Stability against breakup of t K⁺ d̄ π⁻

Four point charges move in continuous three-dimensional space, with H = Σ pᵢ²/2mᵢ + Σᵢ<ⱼ qᵢqⱼ/rᵢⱼ and ħ = 1. Particles 1 to 4 are t, d̄, K⁺, π⁻, with charges +1, −1, +1, −1 and masses 26.58, 17.75, 4.672, 1.321 in muon masses, so that energies are in muonic hartree. Only Coulomb forces act, and nothing decays. E is the bottom of the spectrum, at zero total momentum. Labels such as 12 name groups of particles. Is there a bound state, and by how much?

All bounds are rounded outwards (lower ones down, upper ones up). Percentages come from the printed numbers and, except the first trial function's, are rounded down.

By the HVZ theorem the continuum starts at the lowest breakup into two fragments. A trial energy proves binding only against lower bounds on those. A fragment with no attraction counts as 0, and a pair with attraction −g/r and ν = 1/mᵢ + 1/mⱼ has −g²/(2ν). Triples are bounded below by a verified local energy (Barta) or by their pairs. Upper bounds come from Gaussians or from their own breakups. Rounded outwards:
12 (t d̄): g = 1, ν = 1/26.58 + 1/17.75, energy [−5.321397, −5.321396]
14 (t π⁻): g = 1, ν = 1/26.58 + 1/1.321, energy [−0.629228, −0.629227]
23 (d̄ K⁺): g = 1, ν = 1/17.75 + 1/4.672, energy [−1.849256, −1.849255]
34 (K⁺ π⁻): g = 1, ν = 1/4.672 + 1/1.321, energy [−0.514911, −0.514910]
123 (t d̄ K⁺): [−5.327720, −5.321396], not shown to be below its pair 12
124 (t d̄ π⁻): [−5.328960, −5.321396], not shown to be below its pair 12
134 (t K⁺ π⁻): [−0.642725, −0.640189], at least 1.7% below its pair 14
234 (d̄ K⁺ π⁻): [−1.852020, −1.849255], not shown to be below its pair 23

The breakups are:
fragments | their charges | energy
12 + 34 | 0, 0 | [−5.836308, −5.836306]
124 + 3 | −1, +1 | [−5.328960, −5.321396]
123 + 4 | +1, −1 | [−5.327720, −5.321396]
14 + 23 | 0, 0 | [−2.478484, −2.478482]
234 + 1 | −1, +1 | [−1.852020, −1.849255]
134 + 2 | +1, −1 | [−0.642725, −0.640189]
13 + 24 | +2, −2 | 0
The lowest is 12 + 34.

A first trial function is exp(−Σ aᵢⱼrᵢⱼ²), with a₁₂ = 32, a₁₄ = 0.0041, a₂₃ = 0.026, a₃₄ = 0.30 and the rest zero. Its kinetic energy is (3/2)Σaν ≈ (3/2)(32 × 0.09396 + 0.0041 × 0.7946 + 0.026 × 0.2704 + 0.30 × 0.9710) ≈ 4.96. Each ⟨1/r⟩ is √(8/(πΩ)), where Ω is the pair's resistance in a network of conductances aᵢⱼ: Ω₁₂ = 0.03125, Ω₁₃ = 33.31, Ω₁₄ = 35.70, Ω₂₃ = 33.28, Ω₂₄ = 35.68, Ω₃₄ = 3.294. The potential energy is −9.027 + 0.2765 − 0.2671 − 0.2766 + 0.2672 − 0.8792 ≈ −9.91. The total, about −4.95, is 15% short of −5.836308.

Sums of such Gaussians, with every aᵢⱼ locally optimized as a random search adds terms, under a growing cap on their widths, give in ball arithmetic the upper bounds U. Margins are relative, and rounded down.
Gaussians | U | margin below −5.836308 | seconds
1 | −4.9502 | −15.2% | 0.07
3 | −5.7234 | −1.94% | 0.2
8 | −5.8227 | −0.234% | 0.7
20 | −5.835301 | −0.0173% | 1.6
60 | −5.836116 | −0.00329% | 3.4
200 | −5.836228 | −0.00138% | 13

The best U stays 7.8×10⁻⁵ above the fragments' upper bound, with ⟨r₂₄⟩ = 54 in the last trial state. So no binding is found, though these bounds don't exclude it. A separate splitting of H into triples gives E ≥ −5.878, so the binding energy is at most 0.0417.